Certified correlations of the spin-½ Heisenberg distorted diamond chain

Each cell n ∈ ℤ has spins aₙ, bₙ and cₙ of length ½ (ħ = 1), and

H = Σₙ [aₙ·bₙ + cₙ·aₙ₊₁ + 0.5 bₙ·cₙ + 0.25 (aₙ·cₙ + bₙ·aₙ₊₁)].

Bound the mean of O = aₙ·aₙ₊₁, averaged over n, in every ground state, and then other correlations.

Bounds, including those on probabilities, are rounded outwards (lower ones down, upper ones up). Widths and probabilities come from the printed bounds.

The spectrum of O runs from −0.75 to 0.25. A matrix-product state of bond dimension χ = 48 has energy at most U = −1.07 per cell. A ground state of H is a trial state for H + tΣₙO, so if that operator's energy is at least L(t), then t⟨O⟩ ≥ L(t) − U.

For t = 0.25, that operator is the sum of the translates of

K = 0.25 a₁·b₁ + 0.75 a₂·b₂ + c₁·a₂ + 0.5 b₁·c₁ + 0.25 a₁·c₁ + 0.25 b₁·a₂ + 0.25 a₁·a₂.

The sectors of K begin at −1.1271 for total spin ½, −0.780 for 3/2 and 0.8125 for 5/2. So ⟨O⟩ ≥ (−1.128 + 1.07)/0.25 ≥ −0.232.

For t = −0.25, take

K = 0.25 a₁·b₁ + 0.75 a₂·b₂ + c₁·a₂ + 0.5 b₁·c₁ + 0.25 a₁·c₁ + 0.25 b₁·a₂ − 0.25 a₁·a₂.

The sectors of K begin at −1.095 for total spin ½, −0.782 for 3/2 and 0.6875 for 5/2. So ⟨O⟩ ≤ (−1.095 + 1.07)/(−0.25) ≤ 0.100.

Averaged over translations, any state's density matrix on the consecutive sites a₁, b₁, c₁, a₂, b₂, c₂, a₃, b₃, c₃, a₄, b₄ (written a₁…b₄) has equal marginals on its first and last eight spins. Minimizing the energy over all such matrices, at round values of t picked with hindsight from the optimization below, gives:

t | L(t) | ⟨O⟩
−0.5 | −1.079 | ≤ 0.018
−0.2 | −1.0722 | ≤ 0.011
−0.1 | −1.0734 | ≤ 0.034
0.1 | −1.0816 | ≥ −0.116
0.2 | −1.0888 | ≥ −0.094
0.5 | −1.124 | ≥ −0.108

With t optimized for each side, and shown rounded, the interval closes as follows. Each row rests on separate certificates, which are not printed. At infinite t, H drops out, which leaves a bound on O alone, such as an end of its spectrum. Widths are fractions of the operator's spectral range.

best cluster tried of each length, by L(0) | L(0) | best t (lower, upper) | ⟨O⟩ | width | time
a₁…a₂ | −1.50001 | 1.6513, −∞ | −0.535 to 0.25 | 79% | 0.05 s
a₁…b₂ | −1.099 | 0.349, −0.306 | −0.219 to 0.088 | 31% | 0.07 s
a₁…c₂ | −1.099 | 0.349, −0.468 | −0.219 to 0.078 | 30% | 0.09 s
b₁…b₃ | −1.085 | 0.324, −0.368 | −0.135 to 0.038 | 17% | 0.1 s
a₁…b₃ | −1.084 | 0.313, −0.36 | −0.132 to 0.026 | 16% | 0.2 s
c₁…b₄ | −1.0771 | 0.248, −0.27 | −0.097 to 0.012 | 11% | 0.4 s
b₁…b₄ | −1.0769 | 0.24, −0.277 | −0.097 to 0.009 | 11% | 1 s
a₁…b₄ | −1.0765 | 0.24, −0.27 | −0.093 to 0.009 | 10% | 5 s

Without any U, a₁…b₄ allows −0.501 to 0.25; with U = −0.515 (χ = 1), −0.487 to 0.25; with U = −1.045 (χ = 2), −0.158 to 0.064; with U = −1.0673 (χ = 4), −0.103 to 0.018.

The same method bounds other means. The last two columns, from the density matrix that gives L(0) and from the trial state, are uncertified.

operator | spectral range | proved on a₁…b₄ | width | at L(0) | trial state
aₙ·bₙ | 1 | −0.548 to −0.428 | 12% | −0.490 | −0.490
bₙ·cₙ | 1 | −0.362 to −0.246 | 12% | −0.305 | −0.282
aₙ·cₙ | 1 | 0.065 to 0.157 | 9.2% | 0.114 | 0.103
cₙ·bₙ₊₁ | 1 | 0.204 to 0.247 | 4.3% | 0.232 | 0.231
aₙ·aₙ₊₁ | 1 | −0.093 to 0.009 | 10% | −0.041 | −0.034
bₙ·bₙ₊₁ | 1 | −0.250 to −0.114 | 14% | −0.183 | −0.161
aₙ·bₙ₊₁ | 1 | 0.037 to 0.122 | 8.5% | 0.082 | 0.069
bₙ·cₙ₊₁ | 1 | 0.036 to 0.142 | 11% | 0.099 | 0.079
aₙ·cₙ₊₁ | 1 | −0.120 to 0.008 | 13% | −0.055 | −0.039

These averages over n have consequences. The spins aₙ and bₙ are entangled for at least some n, as −0.428 < −0.25, the limit for separable states, and form a singlet with mean probability 67.8 to 79.8%. The term 0.25 aₙ·cₙ has a positive mean energy, at least 0.016. The signs of ⟨aₙ·aₙ₊₁⟩ and ⟨aₙ·cₙ₊₁⟩ stay open.